Raising a lower bound a few operators at a time: 4 electrons in 4 orbitals of glycolic acid with its C3–O5 bond stretched to 2.60 Å

Glycolic acid (C₂H₄O₃, SMILES OCC(=O)O, with its heavy atoms numbered from the left), with its C3–O5 bond stretched from 1.33 to 2.60 Å. Bond lengths in Å: C3–O4 1.20. We keep 4 electrons in 4 localized RHF/6-31G* orbitals, and freeze the other 36. Filled in the mean field: 1 = σ(C3–O5), 2 = π(C3–O4). Empty: 3 = π*(C3–O4), 4 = σ*(O4–C3–O5).

Let a_p and b_p remove an up and a down electron from orbital p, and E_pq = a_p†a_q + b_p†b_q. Then H = Σ h_pq E_pq + ½ Σ (pq|rs) (E_pq E_rs − δ_qr E_ps) is defined by these rounded integrals, with h_pq = h_qp and (pq|rs) = (qp|rs) = (rs|pq). Any others are set to zero. That can drop small repulsion integrals, apart from their mean field, which we add to h. With that and the rounding, this H is only a model of the active space. Energies are in millihartree.
h11 = −1368, h22 = −1728, h33 = −1309, h44 = −1353, h14 = 103, h23 = 35
(11|11) = 504, (11|22) = 238, (11|33) = 287, (11|44) = 408, (22|22) = 624, (22|33) = 514, (22|44) = 396, (33|33) = 560, (33|44) = 442, (44|44) = 483
(12|12) = 3, (13|13) = 10, (14|14) = 157, (23|23) = 142, (24|24) = 10, (34|34) = 21
(11|14) = 92, (11|23) = 40, (22|14) = −100, (22|23) = −110, (33|14) = −127, (33|23) = 23, (44|14) = −50, (44|23) = 29
(12|13) = 4, (12|24) = −4, (12|34) = −6, (13|24) = −5, (13|34) = −13, (14|23) = −22, (24|34) = 6

E₀ is the lowest energy of this finite-basis H for 4 electrons with total spin 0. ⟨H⟩ is linear in the moments γ_pq = ⟨E_pq⟩ and Γ(pq|rs) = ⟨E_pq E_rs⟩ − δ_qr γ_ps, the spin-free one- and two-electron reduced density matrices (RDMs). As H is real, we can take the state to be real, with γ_pq = γ_qp and Γ(pq|rs) = Γ(rs|pq) = Γ(qp|sr). Minimizing ⟨H⟩ over all values of the moments that meet a chosen set of necessary conditions is a semidefinite program, and gives a lower bound (the variational 2-RDM method, or bootstrap).

Our operators are the excitations E_pq, the triplet excitations M_pq = √6 b_p†a_q, the singlet pairs S_pq = b_q a_p + b_p a_q, the triplet pairs T_pq = √6 a_q a_p, the hole pairs S† and T†, and c_p = √2 a_p and c†. The square roots only clear fractions. Averaging a state over all directions of its spin leaves γ and Γ unchanged, so we always do so, for trial states too. Then γ and Γ determine the averages of our operators' products. Normal ordering gives
⟨E_pq†E_rs⟩ = δ_pr γ_qs + Γ(qp|rs)
⟨M_pq†M_rs⟩ = 3δ_pr γ_qs − Γ(qp|rs) − 2Γ(qs|rp)
⟨S_pq†S_rs⟩ = Γ(pr|qs) + Γ(ps|qr)
⟨T_pq†T_rs⟩ = Γ(pr|qs) − Γ(ps|qr)
For holes, add 2δ_pq w_rs + 2δ_rs w_pq − δ_ps w_rq − δ_rq w_ps to each Γ(pq|rs), where w = δ − γ.

The N-representability conditions that we impose are:
- Sum rules, two for the number of electrons and one for the total spin: R = Σ γ_pp − 4, R_pq = Σ_r Γ(pq|rr) − 3γ_pq and V_pq = Σ_r Γ(pr|rq) are zero.
- Box bounds: 0 ≤ γ_pp ≤ 2, 0 ≤ Γ(pp|qq) ≤ 4, and any other γ is within ±1 and Γ within ±2.
- ⟨A†A⟩ ≥ 0 for each single operator A above.
- The square O†O has ⟨O†O⟩ ≥ 0 for every real combination O of the operators in a chosen basis, so that their moment matrix ⟨A†B⟩ is positive semidefinite. It has a block for each type of operator, and the constant 1 counts as type E. Complete blocks give the P (S, T), Q (S†, T†) and G (E, M) conditions.

This H is small enough to diagonalize, so we do that first. To make a trial state, we take the main kets of the exact lowest state, and optimize and round their amplitudes. This trial state, which we don't normalize, gives an upper bound. In its kets, pq creates the singlet pair a_p†b_q† + a_q†b_p†, and pp creates a_p†b_p†.
ψ = 50|11 22⟩ − 13|22 44⟩ − 8|11 33⟩ − 4|14 22⟩ + 2|33 44⟩ + |11 23⟩ − |12 34⟩
Its energy is U ≈ −4182.320, and its correlation energy, counted from its first ket, is 64. The orbitals hold 1.86, 1.95, 0.05 and 0.14 electrons. By the gap we mean U minus the lower bound, and by a gain or loss a rise or fall of the lower bound. We also solve with complete blocks beforehand, and use that bound and E₀ to judge our progress and decide when to stop.

We start with the operators that come nearest to annihilating ψ, those whose ⟨A†A⟩ in ψ is under 0.2 times its average over all states with this number and spin:
Block E: all but the constant, E11, E22, E31, E32, E41 and E42
Block M: all but M12, M14, M31, M32, M34, M41 and M42
Block S: S13, S14, S23, S33, S34
Block S†: S12†, S14†, S22†, S23†, S24†
Block T: all but T12 and T24
Block T†: all but T13† and T34†
Block c: c3, c4
Block c†: c1†, c2†
The bound is then −5230.

At each step we look for single operators or small groups that would rule out the current minimizer, and shortlist them, mainly by cheap estimates that use ψ. We try each candidate by solving again, and keep the one that raises the bound most per operator. Those that we show or work through are picked afterwards: the winner, and a sample that favours large gains and violations. Choices are made before rounding, and ties or very near ties are broken arbitrarily. Gains, losses and computed bounds follow from the rounded gaps, so a very small gain or loss shows as zero. Moments, matrix entries, weights and other diagnostics are each rounded from unrounded values, so they can disagree in the last digits, or show as zero when small. Numbers are computed in floating point unless they are called proved. Proved bounds are rounded outwards, and the windows between them come from the printed numbers, as do percentages. By the minimizer we mean the optimal moments, taken near their analytic centre if they aren't unique.

The dual solution is a certificate: it writes ⟨H⟩ as the bound plus nonnegative terms, such as weighted squares. A term's slack is its value in ψ, so the slacks add up to the gap and show where the bound, or ψ, falls short. In a tight certificate, an operator's square can therefore have a large weight only if the operator nearly annihilates ψ. A certificate's split into squares isn't unique, so squares that we quote in different places can come from different splits.

Step 1. The gap is 1048. We try 34 candidates.
The off-diagonal moments that lower the minimizer's energy most, relative to ψ, are Γ(14|22) = 2 (−0.21 in ψ; coefficient −200 in ⟨H⟩, counting every term with this moment), Γ(11|14) = −1.65 (−0.14 in ψ; coefficient 184 in ⟨H⟩), Γ(23|23) = −2 (−0.31 in ψ; coefficient 142 in ⟨H⟩) and Γ(14|14) = −2 (−0.48 in ψ; coefficient 157 in ⟨H⟩).
As a check, we then solve for each operator not yet in block E, with these gains: the constant → 12; E11 → 117; E22 → 16; E31 → 47; E32 → 295; E41 → 532; E42 → 38.
And for each not yet in block M: M12 → 66; M14 → 362; M31 → 64; M32 → 182; M34 → 45; M41 → 158; M42 → 102.
And for each not yet in block S: S11 → 168; S12 → 48; S22 → 259; S24 → 6; S44 → 257.
And for each not yet in block S†: S11† → 362; S13† → 52; S33† → 190; S34† → 40; S44† → 99.
And for each not yet in block T: T12 → 1; T24 → 4.
And for each not yet in block T†: T13† → 4; T34† → 1.
The same check in block c† gives only gains that round to zero.
The best of these is also the best of our candidates. We keep E41, which moves an electron from σ(C3–O5) to σ*(O4–C3–O5). To see why E14 and E41 go together, note that E14|22 44⟩ = E41|11 22⟩. These kets have amplitudes −13 and 50 in ψ, so they cancel in E14 + 0.26 E41. Its square averages to 0.025 in ψ, against 0.15 for E14 alone. The new certificate has E41 in the square of E14 + 0.61 E41 − 0.45 E44 − 0.28 E23 + …, with weight 128, and its cross terms with E41 supply all of the coefficient 157 of Γ(14|14) in ⟨H⟩.

Step 2. The gap is 516. We try 30 candidates, and show 13.
Slack in each block or other part of the certificate, leaving out any that rounds to zero: box bounds 430, single operators 14, E 51, M 13, S 1, S† 7.
Terms with most slack, taking at most one from each block: 142(2 + Γ(23|23)) has 240; 69(2 + Γ(11|14)) has 128.
(a) The minimizer has Γ(11|14) = −2 (−0.14 in ψ; coefficient 184 in ⟨H⟩) and Γ(13|24) = 2 (0.04 in ψ; coefficient −10 in ⟨H⟩). For A = M41, B = M11 and C = M23,
⟨A†A⟩ = 3γ11 − 2Γ(11|44) − Γ(14|41) = 2.86
⟨A†B⟩ = −3Γ(11|14) = 6, ⟨B†B⟩ = 3γ11 − 3Γ(11|11) = 1.96
⟨A†C⟩ = −2Γ(13|24) − Γ(14|23) = −4.52, ⟨B†C⟩ = −Γ(11|23) − 2Γ(12|31) = 1.67, ⟨C†C⟩ = 3γ33 − 2Γ(22|33) − Γ(23|32) = 1.52
So O = A − 0.9B + 0.8C has ⟨O†O⟩ = −15, against 4.7 in ψ.
Adding M41 would constrain Γ(11|14) and Γ(13|24), whose box-bound terms have slack 128 + 20 = 148. It gains 120.
(b) The minimizer has Γ(13|13) = −2 (0.00 in ψ; coefficient 10 in ⟨H⟩), Γ(23|23) = −2 (−0.31 in ψ; coefficient 142 in ⟨H⟩), Γ(12|12) = −0.68 (0.00 in ψ; coefficient 3 in ⟨H⟩), γ11 = 1.35, γ22 = 1.11, γ33 = 0.64, Γ(11|11) = 0.70, Γ(22|22) = 0.56 and Γ(33|33) = 0.36. For O = S11† + S33† + 0.9 S22†,
⟨O†O⟩ = [4 − 4γ11 + 2Γ(11|11)] + [4 − 4γ33 + 2Γ(33|33)] + 0.81[4 − 4γ22 + 2Γ(22|22)] + 4Γ(13|13) + 3.6Γ(12|12) + 3.6Γ(23|23) = 0.00 + 2.16 + 0.55 − 8.00 − 2.45 − 7.20 = −14.94, against 3.1 in ψ.
Adding S11† and S33† would constrain Γ(23|23), Γ(11|14) and Γ(13|13), whose box-bound terms have slack 240 + 128 + 20 = 388. They gain 413, and separately they gain 148 and 194.
(c) For O = S22 + S33,
⟨O†O⟩ = 2Γ(22|22) + 2Γ(33|33) + 4Γ(23|23) = 1.12 + 0.72 − 8.00 = −6.16, against 2.8 in ψ.
Adding S22 would constrain Γ(23|23), whose box-bound term has slack 240. It gains 204.
Gains from other candidates: the constant → 94; E32 → 155; M14 → 136; M31 → 27; M32 → 180; S11 → 123; S11†, S33† and S44† → 473; S13† → 15; S33† → 194; T24 → 4.
We keep S11† and S33†. Note that S22†|11 33⟩ = S33†|11 22⟩. These kets have amplitudes −8 and 50 in ψ, so they cancel in S22† + 0.16 S33†. Its square averages to 0.0012 in ψ, against 0.10 for S22† alone. The new certificate has S33† in the square of S22† + 0.25 S33† + 0.07 S11† + 0.04 S14† + …, with weight 140, and its cross terms with S33† supply all of the coefficient 142 of Γ(23|23) in ⟨H⟩.

Step 3. The gap is 103.4. We try 25 candidates, and show 9.
Slack by part: box bounds 40, E 35, M 4, S† 24.
Terms with most slack: the square of E14 + 0.61 E41 − 0.38 E23 − 0.12 E33 + … with weight 120 has 32; 10(2 + Γ(24|24)) has 20.
(a) The minimizer has Γ(24|24) = −2 (0.00 in ψ; coefficient 10 in ⟨H⟩), γ22 = 1.87, γ44 = 0.30, Γ(22|22) = 1.85 and Γ(44|44) = 0.07. For O = S22† + 0.7 S44†,
⟨O†O⟩ = [4 − 4γ22 + 2Γ(22|22)] + 0.49[4 − 4γ44 + 2Γ(44|44)] + 2.8Γ(24|24) = 0.22 + 1.44 − 5.60 = −3.94, against 1.9 in ψ.
Adding S44† gains 60.1.
(b) The minimizer has Γ(13|24) = 2 (0.04 in ψ; coefficient −10 in ⟨H⟩), Γ(11|22) = 3.26, Γ(12|21) = −1.63, Γ(14|23) = 0.49, Γ(33|44) = 0.17 and Γ(34|43) = −0.04. For O = S34 − 0.7 S12,
⟨O†O⟩ = [Γ(33|44) + Γ(34|43)] + 0.49[Γ(11|22) + Γ(12|21)] − 1.4[Γ(13|24) + Γ(14|23)] = 0.13 + 0.80 − 3.49 = −2.56, against 0.79 in ψ.
Adding S12 gains 19.9.
(c) The minimizer has γ11 = 1.70, Γ(13|31) = −0.04 and Γ(24|42) = −0.23. For O = E24 − 0.7 E31,
⟨O†O⟩ = [γ44 + Γ(24|42)] + 0.49[γ11 + Γ(13|31)] − 1.4Γ(13|24) = 0.07 + 0.81 − 2.80 = −1.92, against 0.84 in ψ.
Adding E31 gains 18.6.
Gains from other candidates: E32 → 7.5; E42 → 35.7; M42 → 37.8; S11, S22 and S44 → 54.2; S22 → 6.2; T12 → 2.3.
We keep S44†, which puts a singlet pair into σ*(O4–C3–O5). Note that S11†|22 44⟩ = S44†|11 22⟩. These kets have amplitudes −13 and 50 in ψ, so they cancel in S11† + 0.26 S44†. Its square averages to 0.0002 in ψ, against 0.25 for S11† alone. The new certificate has S44† in the square of S11† + 0.29 S44† + 0.15 S14† + 0.08 S22† + …, with weight 104, and its cross terms with S44† supply 119 of the coefficient 157 of Γ(14|14) in ⟨H⟩.

In tables, O combines the new operators, and perhaps some already in the basis, so that its square has a negative average at the minimizer.

Step 4. The gap is 43.3. We try 22 candidates, and show 7.
Off the diagonal, the energy is lowered most by Γ(11|14) = −0.30 (−0.14 in ψ; coefficient 184 in ⟨H⟩), Γ(22|23) = 0.16 (0.03 in ψ; coefficient −220 in ⟨H⟩) and γ14 = −0.22 (−0.11 in ψ; coefficient 206 in ⟨H⟩).
The minimizer has Γ(34|34) = −0.077 (0.00 in ψ; coefficient 21 in ⟨H⟩), Γ(33|44) = 0.111 (0.01 in ψ), γ33 = 0.104, γ44 = 0.16 and Γ(34|43) = 0.05. For O = M43 − 0.7 M34,
⟨O†O⟩ = [3γ33 − 2Γ(33|44) − Γ(34|43)] + 0.49[3γ44 − 2Γ(33|44) − Γ(34|43)] + 4.2Γ(34|34) = 0.040 + 0.102 − 0.323 = −0.181, against 0.34 in ψ.
Adding M34 gains 0.7.
Other candidates:
add | O | ⟨O†O⟩ | in ψ | gain
E42 | E13 − 0.7 E42 | −1.9 | 0.84 | 18.6
M31 | M24 + 0.4 M31 | −1.3 | 0.79 | 21.1
M41 | M23 + 0.6 M41 | −3.1 | 2.0 | 22.9
S12 | S34 − 0.7 S12 | −2.3 | 0.79 | 18.3
S22 | S33 − 0.8 S23 + 0.3 S22 | −0.23 | 0.068 | 2.4
S34† | S12† − 0.7 S34† | −2.4 | 0.79 | 22.8
We keep M41, which moves an electron from σ(C3–O5) to σ*(O4–C3–O5) and flips its spin. Note that M11|14 22⟩ = −M41|11 22⟩. These kets have amplitudes −4 and 50 in ψ, so they cancel in M11 − 0.08 M41. Its square averages to 0.0056 in ψ, against 0.039 for M11 alone. The new certificate has M41 in the square of M11 + 0.44 M33 + 0.43 M44 − 0.24 M23 − 0.1 M41, with weight 98, and its cross terms with M41 supply all of the coefficient −10 of Γ(13|24) in ⟨H⟩.

If a square averages to −v at the minimizer, forcing it up to zero should raise the bound by about kv²/2, where k is its stiffness. A new operator often gains more than that, since it allows other squares too. One extra solve gives the stiffness of every square: 1/k = gᵀ(∇²Φ)⁻¹g, where g is the gradient of that average with respect to the independent moments, and Φ = −μ Σ log det is the interior-point solver's barrier, summed over the blocks and scalar inequalities, at the central path's point with μ = gap/200. These estimates can be a poor guide, so we leave them out at steps where box bounds account for much of the gap, and out of a step's table, or its set of worked examples, if that has an estimate far above the gap.

Step 5. The gap is 20.43. We try 21 candidates, and show 9.
Terms with most slack: the square of E23 − 0.45 E14 − 0.36 E41 − 0.18 E44 + … with weight 56 has 9; the square of M11 + 0.73 M44 + 0.66 M33 − 0.35 M23 + … with weight 100 has 3.6; the square of S22† + 0.24 S11† + 0.23 S33† + 0.21 S23† + … with weight 132 has 2.8.
(a) The minimizer has Γ(14|23) = 0.42 (0.04 in ψ; coefficient −44 in ⟨H⟩), γ11 = 1.85, γ44 = 0.144, Γ(11|33) = 0.14, Γ(13|24) = 0.21, Γ(13|31) = −0.05, Γ(22|44) = 0.232 and Γ(24|42) = −0.11. For O = M24 + 0.2 M31,
⟨O†O⟩ = [3γ44 − 2Γ(22|44) − Γ(24|42)] + 0.04[3γ11 − 2Γ(11|33) − Γ(13|31)] − 0.4[Γ(13|24) + 2Γ(14|23)] = 0.078 + 0.213 − 0.420 = −0.129, against 0.18 in ψ.
Adding M31 would give the enlarged matrix the lowest eigenvalue −0.18, whose eigenvector's square has stiffness 86, which suggests a gain of 1.4. It gains 1.34.
(b) The minimizer has Γ(14|23) = 0.42 (0.04 in ψ; coefficient −44 in ⟨H⟩). For A = E23, B = E14, C = E32 and D = E41,
⟨A†A⟩ = γ33 + Γ(23|32) = 0.10
⟨A†B⟩ = Γ(14|32) = −0.11, ⟨B†B⟩ = γ44 + Γ(14|41) = 0.15
⟨A†C⟩ = Γ(23|23) = −0.39, ⟨B†C⟩ = Γ(14|23) = 0.42, ⟨C†C⟩ = γ22 + Γ(23|32) = 1.90
⟨A†D⟩ = Γ(14|23) = 0.42, ⟨B†D⟩ = Γ(14|14) = −0.48, ⟨C†D⟩ = Γ(14|32) = −0.11, ⟨D†D⟩ = γ11 + Γ(14|41) = 1.85
So O = A − 0.9B + 0.4C − 0.4D has ⟨O†O⟩ = −0.24, against 0.18 in ψ.
Adding E32 would give eigenvalue −0.12 and stiffness 1300, so we expect 9.4. It gains 7.18.
(c) The minimizer has Γ(14|23) = 0.42 (0.04 in ψ; coefficient −44 in ⟨H⟩) and Γ(13|24) = 0.21 (0.04 in ψ; coefficient −10 in ⟨H⟩). For A = S12† and B = S34†,
⟨A†A⟩ = 2 − γ11 − γ22 + Γ(11|22) + Γ(12|21) = 0.03
⟨A†B⟩ = Γ(13|24) + Γ(14|23) = 0.63, ⟨B†B⟩ = 2 − γ33 − γ44 + Γ(33|44) + Γ(34|43) = 1.89
So O = A − 0.3B has ⟨O†O⟩ = −0.18, against 0.12 in ψ.
Adding S34† would give eigenvalue −0.19 and stiffness 140, so we expect 2.5. It gains 2.69.
Gains from other candidates: the constant → 2.12; M14 and M32 → 4.25; S11, S22 and S44 → 4.51; S11 and S44 → 3.15; S12 → 0.22; S22 → 2.75.
We keep E32, which moves an electron from π(C3–O4) to π*(C3–O4). Note that E23|11 33⟩ = E32|11 22⟩. These kets have amplitudes −8 and 50 in ψ, so they cancel in E23 + 0.16 E32. Its square averages to 0.0028 in ψ, against 0.051 for E23 alone. The new certificate has E32 in the square of E23 − 0.31 E14 + 0.21 E32 − 0.19 E41 + …, with weight 82, and its cross terms with E32 supply 34 of the coefficient 142 of Γ(23|23) in ⟨H⟩.

Step 6. The gap is 13.25. We try 20 candidates, and show 11.
Terms with most slack: the square of M11 + 0.64 M33 + 0.63 M44 − 0.38 M23 + … with weight 85 has 3.4; the square of E23 − 0.57 E14 − 0.27 E41 + 0.23 E32 + … with weight 55 has 3.2; the square of S22† + 0.56 S23† + 0.54 S11† + 0.23 S33† + … with weight 64 has 1.4.
(a) The minimizer has Γ(33|33) = 0.028 (0.049 in ψ), Γ(23|23) = −0.35 (−0.31 in ψ; coefficient 142 in ⟨H⟩) and Γ(22|22) = 1.91. For O = S33 + 0.2 S22,
⟨O†O⟩ = 2Γ(33|33) + 0.08Γ(22|22) + 0.8Γ(23|23) = 0.056 + 0.153 − 0.280 = −0.071, against 0.0081 in ψ.
Adding S22 would give eigenvalue −0.092 and stiffness 520, so we expect 2.2. It gains 2.13.
(b) The minimizer has Γ(13|24) = 0.26 (0.04 in ψ; coefficient −10 in ⟨H⟩) and Γ(14|23) = 0.20 (0.04 in ψ; coefficient −44 in ⟨H⟩). For A = S34 and B = S12,
⟨A†A⟩ = Γ(33|44) + Γ(34|43) = 0.1139
⟨A†B⟩ = Γ(13|24) + Γ(14|23) = 0.463, ⟨B†B⟩ = Γ(11|22) + Γ(12|21) = 1.79
So O = A − 0.26B has ⟨O†O⟩ = −0.0059, against 0.090 in ψ.
Adding S12 would give eigenvalue −0.016 and stiffness 150, so we expect 0.02. It gains 0.02.
(c) The minimizer has Γ(14|23) = 0.20 (0.04 in ψ; coefficient −44 in ⟨H⟩) and Γ(11|14) = −0.22 (−0.14 in ψ; coefficient 184 in ⟨H⟩). For A = E14, B = E41, C = E11 and D = E32,
⟨A†A⟩ = γ44 + Γ(14|41) = 0.169
⟨A†B⟩ = Γ(14|14) = −0.498, ⟨B†B⟩ = γ11 + Γ(14|41) = 1.84
⟨A†C⟩ = γ14 + Γ(11|14) = −0.40, ⟨B†C⟩ = Γ(11|14) = −0.22, ⟨C†C⟩ = γ11 + Γ(11|11) = 3.63
⟨A†D⟩ = Γ(14|23) = 0.20, ⟨B†D⟩ = Γ(14|32) = −0.09, ⟨C†D⟩ = Γ(11|23) = 0.19, ⟨D†D⟩ = γ22 + Γ(23|32) = 1.91
So O = A + 0.3B + 0.1C − 0.1D has ⟨O†O⟩ = −0.040, against 0.020 in ψ.
Adding E11 would give eigenvalue −0.070 and stiffness 1400, so we expect 3.4. It gains 3.69.
Gains from other candidates: the constant → 3.14; E11 and E22 → 5.84; E22 → 2.47; M14 → 2.61; M14 and M32 → 3.81; M31 → 0.43; M34 → 0.16; S34† → 1.62.
We keep E11, which counts the electrons in σ(C3–O5). The sum E11 + E44 counts the electrons in σ(C3–O5) and σ*(O4–C3–O5) together, and that number fluctuates much less than its parts: its variance is 0 in ψ, against 0.24 for E11 alone. The new certificate has E11 in the square of E14 − 0.68 E23 + 0.31 E41 + 0.11 E11 + 0.08 E44 + …, with weight 74.

Step 7. The gap is 9.56. We try 18 candidates, and show 9.
Slack by part: single operators 0.1, E 3.0, M 5.4, S† 1.0, T† 0.1.
Terms with most slack: the square of M11 + 0.77 M44 + 0.73 M33 − 0.47 M23 + … with weight 54 has 2.9; the square of E13 − 0.76 E24 − 0.56 E43 − 0.53 E34 + … with weight 29 has 1.6; the square of S22† + 0.72 S11† + 0.45 S14† − 0.27 S23† + … with weight 80 has 0.8.
(a) The minimizer has Γ(13|24) = 0.43 (0.04 in ψ; coefficient −10 in ⟨H⟩). For A = M23, B = M32 and C = M41,
⟨A†A⟩ = 3γ33 − 2Γ(22|33) − Γ(23|32) = 0.21
⟨A†B⟩ = −3Γ(23|23) = 1.06, ⟨B†B⟩ = 3γ22 − 2Γ(22|33) − Γ(23|32) = 5.79
⟨A†C⟩ = −2Γ(13|24) − Γ(14|23) = −0.95, ⟨B†C⟩ = −2Γ(12|34) − Γ(14|32) = −0.10, ⟨C†C⟩ = 3γ11 − 2Γ(11|44) − Γ(14|41) = 5.51
So O = A − 0.2B + 0.2C has ⟨O†O⟩ = −0.13, against 0.20 in ψ.
Adding M32 would give eigenvalue −0.14 and stiffness 260, so we expect 2.5. It gains 2.14.
(b) The minimizer has Γ(33|44) = 0.084 (0.01 in ψ), γ44 = 0.153 (0.138 in ψ), Γ(44|44) = 0.098 (0.125 in ψ), γ11 = 1.847, γ33 = 0.070, Γ(11|11) = 1.831, Γ(11|33) = 0.101, Γ(11|44) = 0.012 and Γ(33|33) = 0.02. For O = E44 + 0.8 E11 − 0.5 E33 − 1.5,
⟨O†O⟩ = [γ44 + Γ(44|44)] + 0.64[γ11 + Γ(11|11)] + 0.25[γ33 + Γ(33|33)] + 2.25 + 1.6Γ(11|44) − Γ(33|44) − 3γ44 − 0.8Γ(11|33) − 2.4γ11 + 1.5γ33 = 4.877 (diagonal) − 4.932 (cross terms) = −0.055, against 0.044 in ψ.
Adding the constant would give eigenvalue −0.019 and stiffness 6600, so we expect 1.2. It gains 2.15.
Gains from other candidates: E22 → 2.15; E31 → 1.55; M14 and M32 → 2.53; M34 → 0.06; S11, S22 and S44 → 2.87; S22 → 1.95; S34† → 1.65.
We keep the constant.

Step 8. The gap is 7.41. We try 12 candidates, and show 9.
(a) The minimizer has Γ(13|24) = 0.43 (0.04 in ψ; coefficient −10 in ⟨H⟩). For A = S12† and B = S34†,
⟨A†A⟩ = 2 − γ11 − γ22 + Γ(11|22) + Γ(12|21) = 0.04
⟨A†B⟩ = Γ(13|24) + Γ(14|23) = 0.50, ⟨B†B⟩ = 2 − γ33 − γ44 + Γ(33|44) + Γ(34|43) = 1.82
So O = A − 0.3B has ⟨O†O⟩ = −0.10, against 0.12 in ψ.
Adding S34† would give eigenvalue −0.091 and stiffness 400, so we expect 1.7. It gains 1.66.
(b) The minimizer has Γ(13|24) = 0.43 (0.04 in ψ; coefficient −10 in ⟨H⟩). For A = M23, B = M32 and C = M41,
⟨A†A⟩ = 3γ33 − 2Γ(22|33) − Γ(23|32) = 0.17
⟨A†B⟩ = −3Γ(23|23) = 1.00, ⟨B†B⟩ = 3γ22 − 2Γ(22|33) − Γ(23|32) = 5.81
⟨A†C⟩ = −2Γ(13|24) − Γ(14|23) = −0.92, ⟨B†C⟩ = −2Γ(12|34) − Γ(14|32) = −0.04, ⟨C†C⟩ = 3γ11 − 2Γ(11|44) − Γ(14|41) = 5.49
So O = A − 0.2B + 0.2C has ⟨O†O⟩ = −0.14, against 0.20 in ψ.
Adding M32 would give eigenvalue −0.15 and stiffness 320, so we expect 3.6. It gains 3.13.
(c) The minimizer has Γ(13|24) = 0.43 (0.04 in ψ; coefficient −10 in ⟨H⟩). For A = M14, B = M41 and C = M32,
⟨A†A⟩ = 3γ44 − 2Γ(11|44) − Γ(14|41) = 0.43
⟨A†B⟩ = −3Γ(14|14) = 1.52, ⟨B†B⟩ = 3γ11 − 2Γ(11|44) − Γ(14|41) = 5.49
⟨A†C⟩ = −2Γ(13|24) − Γ(14|23) = −0.92, ⟨B†C⟩ = −2Γ(12|34) − Γ(14|32) = −0.04, ⟨C†C⟩ = 3γ22 − 2Γ(22|33) − Γ(23|32) = 5.81
So O = A − 0.3B + 0.2C has ⟨O†O⟩ = −0.12, against 0.21 in ψ.
Adding M14 and M32 would give eigenvalue −0.46 and stiffness 41, so we expect 4.3. They gain 3.50, and separately they gain 2.73 and 3.13.
Gains from other candidates: E42 → 1.36; M14 → 2.73; S11 → 0.22; S12 → 1.49; S22 → 0.33; S44 → 0.46.
We keep M32, which moves an electron from π(C3–O4) to π*(C3–O4) and flips its spin.

Step 9. The gap is 4.28. We try 11 candidates, and show 7.
Terms with most slack: the square of E43 − 0.62 E13 + 0.52 E24 + 0.48 E34 + … with weight 19 has 1.4; the square of S22† + 0.98 S11† + 0.7 S14† − 0.34 S23† + … with weight 35 has 0.41; the square of S23 − 0.33 S14 + 0.32 S33 with weight 51 has 0.37.
(a) The minimizer has Γ(13|43) = 0.024 (0.000 in ψ; coefficient −26 in ⟨H⟩), Γ(34|34) = −0.026 (0.000 in ψ; coefficient 21 in ⟨H⟩), Γ(14|44) = 0.048 (0.037 in ψ; coefficient −100 in ⟨H⟩), Γ(11|44) = 0.016, Γ(14|41) = 0.016, Γ(33|33) = 0.053 and Γ(44|44) = 0.14. For O = S14 − 0.5 S33 − 0.4 S44,
⟨O†O⟩ = [Γ(11|44) + Γ(14|41)] + 0.5Γ(33|33) + 0.32Γ(44|44) − 2Γ(13|43) − 1.6Γ(14|44) + 0.8Γ(34|34) = 0.032 + 0.027 + 0.045 − 0.048 − 0.077 − 0.021 = −0.042, against 0.028 in ψ.
Adding S44 would give eigenvalue −0.032 and stiffness 1400, so we expect 0.72. It gains 0.66.
(b) The minimizer has Γ(13|13) = −0.06 (0.00 in ψ; coefficient 10 in ⟨H⟩), Γ(24|24) = −0.07 (0.00 in ψ; coefficient 10 in ⟨H⟩), Γ(11|11) = 1.83, Γ(12|12) = 0.03, Γ(14|14) = −0.51, Γ(22|22) = 1.94, Γ(23|23) = −0.31 and Γ(44|44) = 0.141. For O = S33 + S44 + 0.3 S11 + 0.2 S22,
⟨O†O⟩ = 2Γ(33|33) + 2Γ(44|44) + 0.18Γ(11|11) + 0.08Γ(22|22) + 4Γ(34|34) + 1.2Γ(13|13) + 0.8Γ(23|23) + 1.2Γ(14|14) + 0.8Γ(24|24) + 0.24Γ(12|12) = 0.87 (diagonal) − 1.08 (cross terms) = −0.21, against 0.014 in ψ.
Adding S11, S22 and S44 would give eigenvalue −0.11 and stiffness 200, so we expect 1.2. They gain 1.44, and separately they gain 0.19, 0.25 and 0.66.
Gains from other candidates: E31 and E42 → 0.10; E42 → 0.07; M14 → 0.37; S11 and S44 → 1.07; S22 and S44 → 1.01.
We keep S44, which takes a singlet pair from σ*(O4–C3–O5).

Steps 10 and 11, showing only what we keep:
step | gap | add | O | ⟨O†O⟩ | in ψ | gain
10 | 3.62 | M14 | M14 − M22 − 0.3 M41 | −0.043 | 0.015 | 0.41
11 | 3.21 | S11 | S44 + 0.6 S33 + 0.3 S11 | −0.065 | 0.042 | 0.53

With 12 operators added, the bound is −4184.995 and the gap is 2.675. We stop here, because little is left to gain in this way.

To judge what completing one block would gain, we can add up kv²/2 over the negative eigenvectors that it would have at the last minimizer:
block | lowest eigenvalue | Σ kv²/2 | gain
E | −0.00056 | 0.003 | 0.011
M | 0 | 0 | 0.000
S | −0.032 | 0.50 | 0.319
S† | 0 | 0 | 0.000
T | 0 | 0 | 0.000
T† | 0 | 0 | 0.000
Completing every block, which gives all of P, Q and G, would leave a gap of 2.353. Adding the T1 and T2 conditions as well, ⟨O†O + OO†⟩ ≥ 0 for every cubic O, would leave 0.811.

To see which of the first 10 choices still matter, we take each out of the final basis in turn:
operators | gain when added | loss if removed now
E41 | 532 | 18.02
S11†, S33† | 413 | 3.78
S44† | 60.1 | 20.27
M41 | 22.9 | 2.99
E32 | 7.18 | 7.80
E11 | 3.69 | 0.85
1 | 2.15 | 0.85
M32 | 3.13 | 1.17
S44 | 0.66 | 1.03
M14 | 0.41 | 0.53

For a proof in whole numbers, we take the conditions that we chose, and leave out operators or split blocks wherever that loses little. We then search for whole numbers near their sum-of-squares certificate for 20⟨H⟩, by lattice reduction and simulated annealing, having found nothing good enough for 10⟨H⟩. Each Gram matrix Z below is given by its lower triangle. It is positive semidefinite, since in Gaussian elimination every pivot is positive, and so Σ Z_AB ⟨A†B⟩ ≥ 0.

1: 13597
E23: −3805 4107
E11: −7032 1742 3657
E44: −6099 1559 3162 2747
E14: −3991 −401 2216 1825 2383
E41: −952 −263 542 443 662 190
E32: −484 651 211 193 −127 −59 105
E33: 87 419 −81 −58 −282 −93 73 71
Pivots: 13597, 3042, 3.5, 1.1, 3.9, 0.11, 0.07, 1.4

E43: 173
E21: 142 132
E24: −86 −80 67
E12: −95 −80 48 56
E13: 70 54 −32 −40 35
E34: −70 −65 38 40 −26 33
Pivots: 173, 15, 19, 3.6, 4.8, 0.60

M23: 1131
M44: −439 826
M33: −786 348 734
M14: −13 376 254 564
M11: −452 245 295 12 199
M41: 41 −66 −89 −122 −14 30
M32: −157 69 110 9 63 −7 22
Pivots: 1131, 656, 185, 91, 7.7, 0.05, 0.02

S44: 397
S14: −284 322
S23: 103 −185 161
S33: 129 −117 70 55
S11: 91 −54 13 27 22
Pivots: 397, 119, 30, 2.0, 0.09

S22†: 936
S11†: 55 836
S14†: −64 592 531
S44†: 50 180 115 41
S33†: 149 23 0 11 24
Pivots: 936, 833, 100, 0.004, 0.007

T23†: 393
T14†: −117 177
Pivots: 393, 142

Sum rules: −14570 R − 338 R11 − 4000 R14 + 5098 R22 − 3084 R23 + 6830 R33 + 2822 R44 + 602 V11 − 730 V22 − 1316 V23 + 743 V33 + 863 V44
Subtract the averages of all these from 20⟨H⟩. For example, these coefficients of 20⟨H⟩ split as follows:
γ14: 4120 = −4728 (E) − 324 (M) − 2828 (S†) + 12000 (sum rules)
Γ(11|14): 3680 = 5516 (E) + 12 (M) − 216 (S) + 2368 (S†) − 4000 (sum rules)
Γ(11|23): 1600 = 3906 (E) + 778 (M) − 3084 (sum rules)
Γ(12|21): 60 = 188 (E) − 128 (sum rules)
Γ(14|14): 3140 = 1324 (E) + 732 (M) + 364 (S) + 720 (S†)
Γ(14|22): −4000 = −4000 (sum rules)
Γ(14|44): −2000 = 4536 (E) − 1860 (M) − 1136 (S) + 460 (S†) − 4000 (sum rules)
Γ(22|23): −4400 = −4400 (sum rules)
Γ(23|23): 2840 = 1302 (E) + 942 (M) + 596 (S†)
The remainder is −83707 + 104Γ(22|33), which by the box bounds is at least −83707.
So E₀ ≥ −83707/20. The computed bound was −4184.995, so this shorter proof gives up 0.355.

With the trial state, we have proved −4185.35 ≤ E₀ ≤ −4182.31, a window of 3.04, or 4.8% of ψ's correlation energy. Our earlier diagonalization gave E₀ ≈ −4183.09, so the lower bound is off by 2.26 and the upper by 0.78.